Counting the levels of the Cornell potential for charmonium

In the continuum in three dimensions, H = −0.625∇² + V(r), in GeV and GeV⁻¹, for two quarks of mass 1.6, with V(r) = −0.4/r + 0.2r. For E = 2.2, 1.8 and 1.3, limit the number N(ℓ) of levels below E with angular momentum ℓ, and the total Σ(2ℓ + 1)N(ℓ).

Limits and their constants are rounded outwards to the digits shown (lower ones down, upper ones up), before being turned into whole counts. The tables' limits and the percentages come from the printed numbers.

In t = ln r, N(ℓ) counts the levels of −d²/dt² − q below −λ², where λ = ℓ + ½ and q = r²(E − V)/0.625. At E = 2.2, q = 0.32r(2 + 11r − r²), which peaks at r ≈ 7.4 and vanishes at 11.2. As q ≤ 67.83 ≤ 8.5², only ℓ ≤ 7 can count (Hardy). Each nodal interval needs its own share of ∫q₊^p dt, where q₊ = max(q, 0) (Bargmann for p = 1, otherwise Glaser–Martin–Grosse–Thirring):
∫q₊ dt ≈ 78.084, times 1/2, gives N ≤ 39.05/λ
∫q₊² dt ≈ 3548.26, times 3/16, gives N ≤ 665.3/λ³
∫q₊⁴ dt ≈ 1.1242×10⁷, times 945/8192, gives N ≤ 1297000/λ⁷
∫√q₊ dt ≈ 15.098, times 2/π, gives N ≤ 9.62, as V is monotonic (Calogero–Cohn)
Solvable wells in t, with y ∝ r^b, give both limits. Morse's c + A(2y − y²) has ⌈(√A − √(λ² − c))/|b| − ½⌉ levels. A negative count means none. Interval arithmetic proves:
(a) Aimed at ℓ = 0, y = (r/7.4)² allows q ≥ 67(2y − y²), so N ≥ ⌈3.592 − λ/2⌉.
(b) Aimed at ℓ = 0, y = (r/7.4)^(3/2) allows q ≤ 0.01 + 69(2y − y²), so N ≤ ⌈5.038 − 2√(λ² − 0.01)/3⌉.
The table has the three integral limits that depend on λ, which are to be rounded down, and the lettered ones, which are to be rounded up. Then come the range that all the limits prove, Calogero and Cohn's included, and the true N from a validated node count.
ℓ | p=1 | p=2 | p=4 | (a) | (b) | proved | N
0 | 78.1 | 5330 | 167000000 | 3.34 | 4.72 | 4–5 | 4
1 | 26.1 | 198 | 76000 | 2.84 | 4.05 | 3–5 | 4
2 | 15.7 | 42.6 | 2130 | 2.34 | 3.38 | 3–4 | 3
3 | 11.2 | 15.6 | 202 | 1.84 | 2.71 | 2–3 | 3
4 | 8.68 | 7.31 | 34.8 | 1.34 | 2.04 | 2–3 | 2
5 | 7.10 | 3.999 | 8.52 | 0.84 | 1.38 | 1–2 | 2
6 | 6.01 | 2.43 | 2.65 | 0.34 | 0.71 | 1 | 1
7 | 5.21 | 1.58 | 0.98 | −0.16 | 0.04 | 0 | 0
The total, 105, is bracketed by 4 + 9 + 15 + 14 + 18 + 11 + 13 = 84 and 5 + 15 + 20 + 21 + 27 + 22 + 13 = 123. For ℓ ≤ 7, Bargmann alone allows 610, and all the integrals 266. Numerically, as λ rises from ½, N drops at λ ≈ 2.13, 3.90, 5.65 and 7.38. These have Σλ ≈ 19.06 and Σλ³ ≈ 651.3, which are 49% and 98% of their Lieb–Thirring limits, 39.05 and 665.3.

At E = 1.8, q = 0.32r(2 + 9r − r²), which peaks at r ≈ 6.1 and vanishes at 9.22. As q ≤ 38.44 ≤ 6.5², only ℓ ≤ 5 can count. The integrals are about 44.710, 1147.8, 1166800 and 11.585, so N ≤ 22.36/λ, 215.3/λ³, 134600/λ⁷ and 7.38.
(a) Aimed at ℓ = 0, y = (r/6.1)² allows q ≥ 38(2y − y²), so N ≥ ⌈2.582 − λ/2⌉.
(b) Aimed at ℓ = 0, y = (r/6.1)^(3/2) allows q ≤ 0.01 + 39(2y − y²), so N ≤ ⌈3.664 − 2√(λ² − 0.01)/3⌉.
ℓ | p=1 | p=2 | p=4 | (a) | (b) | proved | N
0 | 44.8 | 1730 | 17300000 | 2.33 | 3.34 | 3–4 | 3
1 | 14.91 | 63.8 | 7880 | 1.83 | 2.67 | 2–3 | 3
2 | 8.95 | 13.8 | 221 | 1.33 | 1.999 | 2 | 2
3 | 6.39 | 5.03 | 20.93 | 0.83 | 1.34 | 1–2 | 2
4 | 4.97 | 2.37 | 3.61 | 0.33 | 0.67 | 1 | 1
5 | 4.07 | 1.30 | 0.89 | −0.17 | −0.002 | 0 | 0
The total, 45, is bracketed by 3 + 6 + 10 + 7 + 9 = 35 and 4 + 9 + 10 + 14 + 9 = 46.

At E = 1.3, q = 0.16r(4 + 13r − 2r²), which peaks at r ≈ 4.5 and vanishes at 6.79. As q ≤ 15.85 ≤ 4.5², only ℓ ≤ 3 can count. The integrals are about 18.9022, 198.57, 34200 and 7.7524, so N ≤ 9.452/λ, 37.24/λ³, 3946/λ⁷ and 4.94.
(a) Aimed at ℓ = 2, y = (r/4.5)² allows q ≥ −0.17 + 16(2y − y²), so N ≥ ⌈1.500 − √(λ² + 0.17)/2⌉.
(b) Aimed at ℓ = 0, y = (r/4.7)² allows q ≥ 15(2y − y²), so N ≥ ⌈1.436 − λ/2⌉.
(c) Aimed at ℓ = 0, y = (r/4.5)^(3/2) allows q ≤ 0.01 + 16(2y − y²), so N ≤ ⌈13/6 − 2√(λ² − 0.01)/3⌉.
ℓ | p=1 | p=2 | p=4 | (a) | (b) | (c) | proved | N
0 | 18.91 | 298 | 506000 | 1.17 | 1.18 | 1.85 | 2 | 2
1 | 6.31 | 11.1 | 231 | 0.72 | 0.68 | 1.17 | 1–2 | 1
2 | 3.79 | 2.39 | 6.47 | 0.23 | 0.18 | 0.51 | 1 | 1
3 | 2.71 | 0.87 | 0.62 | −0.27 | −0.32 | −0.16 | 0 | 0
The total, 10, is bracketed by 2 + 3 + 5 = 10 and 2 + 6 + 5 = 13.